Extinction rate of a population with splitting and gap filling

Each site of an infinite chain is empty (0) or holds a particle (1). Strings of adjacent sites change as follows:
1 → 0 at rate 1
010 → 101 at rate 0.5
101 → 111 at rate 1
Bound the gap α above the empty state: the supremum of the rates at which the mean particle number decays exponentially from every finite start.

Bounds are rounded outwards (lower ones down, upper ones up). The percentage width comes from the printed bounds.

Let [w] count the occurrences of a pattern w, with * for any site, and let a prime denote the expected rate of change. Empty sites can be eliminated, as in [10] = [1] − [11]. Then
[1]′ = −0.5[1] − [11] + [1*1] − 0.5[111]
[11]′ = −2[11] + 3[1*1] − 3[111] − 0.5[1*11] − 0.5[11*1] + [1111]
[1*1]′ = 0.5[1] − [11] − 3[1*1] + 1.5[111] + [1**1] + [1*11] + [11*1] − 3[1111] − 0.5[1**11] + 0.5[1*111] − 0.5[11**1] + 0.5[111*1]
[111]′ = [1*1] − 4[111] + 1.5[1*11] + 1.5[11*1] − 3[1111] − [11*11] + [11111]

Lower bounds. These equations need not close. It is enough to find a combination F, at least a multiple of the particle number, with F′ ≤ −γF in every finite configuration; then α ≥ γ.
- F = [1] has F′ = −0.5[1] − [11] + [1*1] − 0.5[111]. On the configurations 1, 11, 101, 111, 1001, 1011, 1101, 1111, −F′/F is 0.50, 1.00, 0, 1.00, 0.50, 0.50, 0.50, 1.00. In general −F′ + 0.5F = 1.5[11] + [001] + 0.5[011] ≥ 0, which does not show decay.
- F = 3[1] − [11] = 2[1] + [01] has F′ = −1.5[1] − [11] + 1.5[111] + 0.5[1*11] + 0.5[11*1] − [1111]. On the configurations 1, 11, 101, 111, 1001, 1011, 1101, 1111, −F′/F is 0.50, 0.80, 0.50, 0.71, 0.50, 0.63, 0.63, 0.67. In general −F′ − 0.5F = 0.5[011] + 0.5[0011] + 0.5[1100] ≥ 0, so α ≥ 0.5.
- F = 30[1] − 12[11] − [1*1] + 2[111] = 19[1] + 9[01] + [001] + [010] has F′ = −15.5[1] − 5[11] − [1*1] + 11.5[111] − [1**1] + 8[1*11] + 8[11*1] − 15[1111] + 0.5[1**11] − 0.5[1*111] + 0.5[11**1] − 2[11*11] − 0.5[111*1] + 2[11111]. On the configurations 1, 11, 101, 111, 1001, 1011, 1101, 1111, −F′/F is 0.52, 0.75, 0.54, 0.69, 0.53, 0.59, 0.59, 0.65. In general −F′ − 0.51F = 0.015[1] + 0.185[001] + 0.295[111] + 5.5[0011] + 0.695[0101] + 0.5[1001] + 5.305[1100] + 0.5[00011] + 0.5[01001] + [01010] ≥ 0, so α ≥ 0.51.

Upper bounds. Ending the process once its particles span more than 3 sites only speeds the decay. The shapes 1, 11, 101, 111 then have the generator G = [[−1.5,0,0.5,0], [2,−2,0,0], [2,0,−4,1], [0,2,1,−3]]. The vector f = (13, 22, 17, 28) has −Gf = (11, 18, 14, 23) ≤ 0.847f, so α ≤ 0.847. Widths 2, 4, 6, 9, 12 with f optimized give 1.50, 0.661, 0.596, 0.58454, 0.583795 (the last in 4 s).

An F with F′ ≥ −γF likewise gives α ≤ γ. Linear programs over the patterns up to each length, verified in integers, give:
length | α ≥ | α ≤ | seconds
1 | fails (≈ −0.50) | 1.00 | 0.2
2 | 0.500 | 0.740 | 0.2
3 | 0.518 | 0.653 | 0.2
4 | 0.550 | 0.609 | 0.2
5 | 0.5783 | 0.5914 | 0.3
6 | 0.5826 | 0.5862 | 0.7
8 | 0.583730 | 0.58401 | 13

So 0.583730 ≤ α ≤ 0.583795, a width of 0.011% of the upper bound. Of the lengths tried, 2 is the first to prove exponential extinction.